Densest packings on the bcc lattice that avoid given separations

The infinite bcc lattice consists of the integer points (x, y, z) with all three coordinates even or all odd, with metric R² = x² + y² + z². Each site has an occupation n = 0 or 1. Pairs fall into symmetry classes, and no two particles may form a pair of an excluded class.

class | R² | example | pairs per site
1 | 3 | (0,0,0) to (1,1,1) | 4
2 | 4 | (0,0,0) to (2,0,0) | 3
3 | 8 | (0,0,0) to (2,2,0) | 6
4 | 11 | (0,0,0) to (3,1,1) | 12
5 | 12 | (0,0,0) to (2,2,2) | 4
8 | 20 | (0,0,0) to (4,2,0) | 12

Bound the greatest density θ of this hard-core gas, over all configurations, when the excluded classes are {1, 4, 5}, {1, 2, 4, 5} or {1, 2, 3, 4, 5, 8}.

An inequality that holds in every state of a small cluster can be averaged over all the cluster's symmetry images. That makes it a linear constraint on θ = ⟨n⟩ in any configuration, periodic or not. Below, a, b, c, … are the values on a cluster's sites, in order, and brackets give the classes of their pairs.

Excluding {1, 4, 5}.
On the pair a (0,0,0), b (1,1,1) [excluded], ⟨(1−a)(1−b)⟩ = 1 − 2θ ≥ 0. Hence θ ≤ 1/2.
On the straight row a (0,0,0), b (1,1,1), c (2,2,2) [all pairs excluded], only one particle fits, so 1 − 3θ ≥ 0. Hence θ ≤ 1/3.
On the tetrahedron a (1,1,−1), b (0,2,0), c (−1,−1,1), d (2,0,2) [all pairs excluded], only one particle fits, so 1 − 4θ ≥ 0. Hence θ ≤ 1/4.
With particles only where x + y + z ≡ 0 mod 4 (4-site cell, D0₃ order), θ = 1/4 is attained.

Excluding {1, 2, 4, 5}. The bound θ ≤ 1/4 still holds.
With the same packing, θ = 1/4 is attained.

Excluding {1, 2, 3, 4, 5, 8}.
On a (0,0,−2), b (2,0,−2), c (0,2,−2), d (2,2,−2), e (−1,−1,−1), f (1,−1,−1), g (−1,1,−1), k (1,1,−1), l (3,1,−1), m (1,3,−1), o (0,−2,0), p (−2,0,0), r (0,0,0), s (2,0,0), t (0,2,0), u (2,2,0), v (−1,−1,1), w (1,−1,1), β (−1,1,1), γ (1,1,1), ζ (3,1,1), η (1,3,1), κ (0,0,2), ξ (2,0,2), π (0,2,2), ρ (2,2,2), add these lines, whose means follow the arrows:
  −2(a + e + f + g + k + o + p + r + s + t + u + v + w + β + γ + κ) → −32θ
  2(aκ + ot + ps) − 2(bξ + cπ + dρ) → 0, in a further class 6, with R² = 16
  2(de + eu + uv + vρ) − 2(bη + cζ + lπ + mξ) → 0, in a further class 7, with R² = 19
  do + dp + oρ + pρ − 2(bπ + cξ) → 0, in a further class 9, with R² = 24
Over 87 allowed states the least sum is −2, so 1 − 16θ ≥ 0. Hence θ ≤ 1/16.
With particles only at (0,0,0), with periods (4,0,0), (0,4,0), (0,0,4) (16-site cell, space group Pm-3m), θ = 1/16 is attained.

excluded classes | sites in the largest cluster that the bound uses | upper bound | packing's density | gap relative to that density
{1, 4, 5} | 4 | 1/4 | 1/4 | 0
{1, 2, 4, 5} | 4 | 1/4 | 1/4 | 0
{1, 2, 3, 4, 5, 8} | 26 | 1/16 | 1/16 | 0